Bosons with frustrated hopping on the triangular bilayer at fixed chemical potential: moment bootstrap

Each site of the infinite triangular bilayer (one layer directly above the other) holds any number of bosons, n = b†b. A site has 6 in-plane bonds and 1 interlayer bond.
H = Σ_in-plane (b_i†b_j + h.c.) + Σ_interlayer (b_i†b_j + h.c.) + 30 Σ n_i(n_i − 1) − 30 Σ n_i.
Bound e, the lowest energy per site over all particle numbers.

Bounds and proved ranges are rounded outwards (lower ends down, upper ends up). Gaps come from the rounded bounds.

For a first lower bound, dropping (b_i + b_j)†(b_i + b_j) ≥ 0 from every bond leaves 30n(n − 1) − 37n on each site. For n = 0, 1, 2, … this convex function starts 0, −37, −14, 69, so e ≥ −37.

Trial states give the upper bounds −30 from mean-field theory, which has n = 1; −30.078 from a product of clusters of 4 sites.

The bootstrap works with the moments of a large periodic lattice's ground state, which stays a ground state when averaged over the space group, complex conjugation and the global phase. Let 1 be a neighbour of site 0 across an in-plane bond and 2 be a neighbour across an interlayer bond, and average over the choices. Then
e = −30⟨n⟩ + 30⟨b†²b²⟩ + 6⟨b₀†b₁⟩ + ⟨b₀†b₂⟩.
Minimizing this under constraints that the ground state obeys gives a lower bound. For any operators O, the matrix ⟨O†O′⟩ is positive (positivity), and ⟨[H, O]⟩ = 0 (stationarity). As no O can lower the energy, the matrix G(O, O′) = ½⟨O†[H, O′] + O′†[H, O]⟩ is positive too (stability). For example,
G(b, b) = 30⟨n⟩ − 60⟨b†²b²⟩ − 6⟨b₀†b₁⟩ − ⟨b₀†b₂⟩
G(b†, b†) = −30 + 90⟨n⟩ + 60⟨b†²b²⟩ + 6⟨b₀†b₁⟩ + ⟨b₀†b₂⟩
G(n, n) = −6⟨b₀†b₁⟩ − ⟨b₀†b₂⟩
G(b², b²) = −120⟨b†³b³⟩ − 12⟨b₀†²b₀b₁⟩ − 2⟨b₀†²b₀b₂⟩
G(b†b², b†b²) = −30⟨b†²b²⟩ − 150⟨b†³b³⟩ − 60⟨b†⁴b⁴⟩ − 12⟨b₀†²b₀b₁⟩ − 2⟨b₀†²b₀b₂⟩ − 6⟨b₀†³b₀²b₁⟩ − ⟨b₀†³b₀²b₂⟩
G(b†², b†²) = 720⟨n⟩ + 720⟨b†²b²⟩ + 120⟨b†³b³⟩ + 24⟨b₀†b₁⟩ + 4⟨b₀†b₂⟩ + 12⟨b₀†²b₀b₁⟩ + 2⟨b₀†²b₀b₂⟩
G(b, b†b²) = −30⟨b†²b²⟩ − 60⟨b†³b³⟩ − 6⟨b₀†²b₀b₁⟩ − ⟨b₀†²b₀b₂⟩

The first rung is positivity for the operators 1, b₀², b₀³, and b, b† and n on site 0 and its 7 neighbours. Later rungs add stationarity and stability, which grow with the moments in use, and these groups of operators with their adjoints (not counting any that the first rung has):
hops (14 operators): b_i†b_j, n_j on bonds at site 0
far (36 operators): b within two steps
cubics (72 operators): b_i, n_i b_i, n_i b_j, b_i†b_j² on the hops' bonds
pairs (29 operators): b_i², b_i b_j there
quartics (43 operators): b_i†²b_i², b_i†²b_i b_j, n_i n_j there
integers: ⟨O†(n₀ − m)(n₀ − m − 1)O′⟩ is positive, for m = 0…3 and O of degree 2 or less
Each dual certificate is checked in interval arithmetic. Its residual is controlled by a priori bounds ⟨b†ᵏbᵏ⟩ ≤ 1.7, 1.0, 0.19, 0.075, … for k = 1, 2, …, which follow from G(bᵏ, bᵏ) ≥ 0.

Each row keeps the earlier constraints. Where there was a choice, the first column shows the gap that each candidate would leave, and the best was taken. Gaps to −30.078 are relative to the size of the best trial state's hopping energy, which is 0.153.
gap if added | added | moments | largest matrix | e ≥ | gap | seconds (other candidates excluded)
– | first rung | 13 | 9 | −34.134 | 2651% | 0.02
– | stationarity and stability | 22 | 9 | −34.134 | 2651% | 0.03
hops 409%, far 2651%, cubics 393%, pairs 2651%, quartics 2359%, integers 2563% | cubics | 107 | 44 | −30.679 | 393% | 0.1
hops 188%, far 352%, pairs 380%, quartics 129%, integers 123% | integers | 168 | 44 | −30.266 | 123% | 0.3
hops 123%, far 101%, pairs 123%, quartics 123% | far | 234 | 62 | −30.233 | 101% | 0.7
hops 101%, pairs 101%, quartics 101% | hops | 291 | 62 | −30.232 | 101% | 2
pairs 101%*, quartics 97% | quartics | 1121 | 66 | −30.227 | 97% | 11
– | pairs | 1121 | 66 | −30.227 | 97% | 10
The last rung has 97 stationarity equations. Its gap is 364% without stability, 131% without cubics, 119% without far, 101%* without quartics, 100% without hops, 99% without integers, 98% without stationarity and still 97% without pairs. An asterisk means that the solver stalled short of the optimum, and the entry is the best that was certified with those constraints or some of them.

Some optimal moments of the first and last rungs follow. They are uncertified, and quantities at an optimum use their unrounded values. Extremizing a moment on the last rung, with the energy held below the best trial state's, proves a range for it. A dash marks a first-rung moment that isn't in e, or a range that wasn't calculated.
moment | first rung | last rung | proved range
⟨n⟩ | 1.0667 | 1.0000 | 0.9972 to 1.0005
⟨b†²b²⟩ | 0.0711 | 0.0076 | 0.0059 to 0.0081
⟨b₀†b₁⟩ | −0.533 | −0.063 | −0.067 to −0.052
⟨b₀†b₂⟩ | −1.067 | −0.077 | –
⟨n₀n₁⟩ | – | 0.999 | –
⟨b†³b³⟩ | – | 0.00003 | –
At the last optimum, G(b, b†b²)² ≤ G(b, b) G(b†b², b†b²) reads 0.00242² ≤ 30.0 × 0.225. The bounds leave open whether the density is exactly 1. Maximizing e under the same constraints, with no trial state, gives e ≤ −30.142, which beats every trial state and cuts the gap to 56%. In all, −30.227 ≤ e ≤ −30.142.

With stationarity, stability, cubics, integers and far added, at other chemical potentials:
coefficient of Σ n | e ≥ | trial state's e | ⟨n⟩
0 | −1.51 | −1.09 | 0.35 to 0.79
−15 | −15.24 | −15.07 | 0.984 to 1.002
−45 | −45.25 | −45.07 | 0.996 to 1.008
−60 | −63.95 | −62.34 | 1.22 to 1.86